A ring of 17 squares around 1/10 of a flux quantum

· · · A ·
B C D E ·
F G ○ H ·
I J K L M
N O · P Q

A flux f = 1/10 threads the hole ○, and the lettered unit squares are field-free, with Neumann walls. Bound the lowest eigenvalue λ₁ of the continuum magnetic Laplacian.

Bounds, including those on the difference between two levels, are rounded outwards (lower ones down, upper ones up). Gaps and that difference come from the printed bounds.

For an upper bound, let ψ have constant modulus, and let its phase change only across the strips from the hole to the outside: D, H and K of length 1; FG of length 2. They add like resistors, to Σ1/length = 7/2, so λ₁ ≤ (π/5)²/(17×7/2) ≤ 0.00664.

From below, split ψ into its means on the squares and a remainder, which costs at least π². That gives 1/λ₁ ≤ 1/a + 1/π², where a is the lowest level of the squares' graph Laplacian, with the phase π/5 on JK. Less 0.00316, that matrix has these Gaussian pivots:

square | neighbours | diagonal | pivot
A | E | 0.99684 | 0.997
B | C F | 1.99684 | 1.997
C | B D G | 2.99684 | 2.496
D | C E | 1.99684 | 1.596
E | A D H | 2.99684 | 1.367
F | B G I | 2.99684 | 2.359
G | C F J | 2.99684 | 1.761
H | E L | 1.99684 | 1.231
I | F J N | 2.99684 | 2.397
J | G I K O | 3.99684 | 2.690
K | J L | 1.99684 | 1.625
L | H K M P | 3.99684 | 2.496
M | L Q | 1.99684 | 1.596
N | I O | 1.99684 | 1.423
O | J N | 1.99684 | 0.348
P | L Q | 1.99684 | 1.334
Q | M P | 1.99684 | 0.00011

All 17 are positive, so a > 0.00316 and λ₁ ≥ 0.00315. On Crouzeix–Raviart triangles of diameter h:

h | edges | Liu's bound | linear Ritz | gap/Ritz | time
1 | 115 | 0.00357 | 0.00478 | 25% | 20 ms
1/2 | 434 | 0.00385 | 0.00435 | 11% | 30 ms
1/4 | 1684 | 0.00398 | 0.00419 | 5.0% | 70 ms
1/8 | 6632 | 0.004044 | 0.004123 | 1.9% | 0.3 s

Given Liu's bound on a higher level, Lehmann–Goerisch with quartic elements encloses two.

f | graph bound | given | λ₁ | λ₂ | strips' bound
1/16 | 0.00123 | λ₃ ≥ 0.37 | 0.001599 to 0.001600 | 0.2387 to 0.2388 | π²/3808 ≤ 0.00260
1/10 | 0.00315 | λ₃ ≥ 0.374 | 0.004082 to 0.004083 | 0.2323 to 0.2324 | 2π²/2975 ≤ 0.00664
1/8 | 0.00492 | λ₃ ≥ 0.377 | 0.006361 to 0.006362 | 0.2267 to 0.2268 | π²/952 ≤ 0.0104
1/4 | 0.0192 | λ₃ ≥ 0.394 | 0.02484 to 0.02485 | 0.1892 to 0.1893 | π²/238 ≤ 0.0415
3/8 | 0.0413 | λ₃ ≥ 0.408 | 0.05308 to 0.05309 | 0.1460 to 0.1461 | 9π²/952 ≤ 0.0934
7/16 | 0.0534 | λ₃ ≥ 0.411 | 0.06830 to 0.06831 | 0.1267 to 0.1268 | 7π²/544 ≤ 0.127
1/2 | 0.0601 | λ₃ ≥ 0.413 | 0.07673 to 0.07674 | 0.1168 to 0.1169 | 2π²/119 ≤ 0.166

At f = 1/2 they avoid crossing by 0.0400 to 0.0402, and the lower quartic state has these probabilities, in percent and uncertified:

   ·    ·    · <0.1    ·
 7.0  4.8  1.2  0.1    ·
 8.2  7.0    ○  1.5    ·
 9.8  8.9  6.9  5.0  5.6
10.9 10.4    ·  6.3  6.4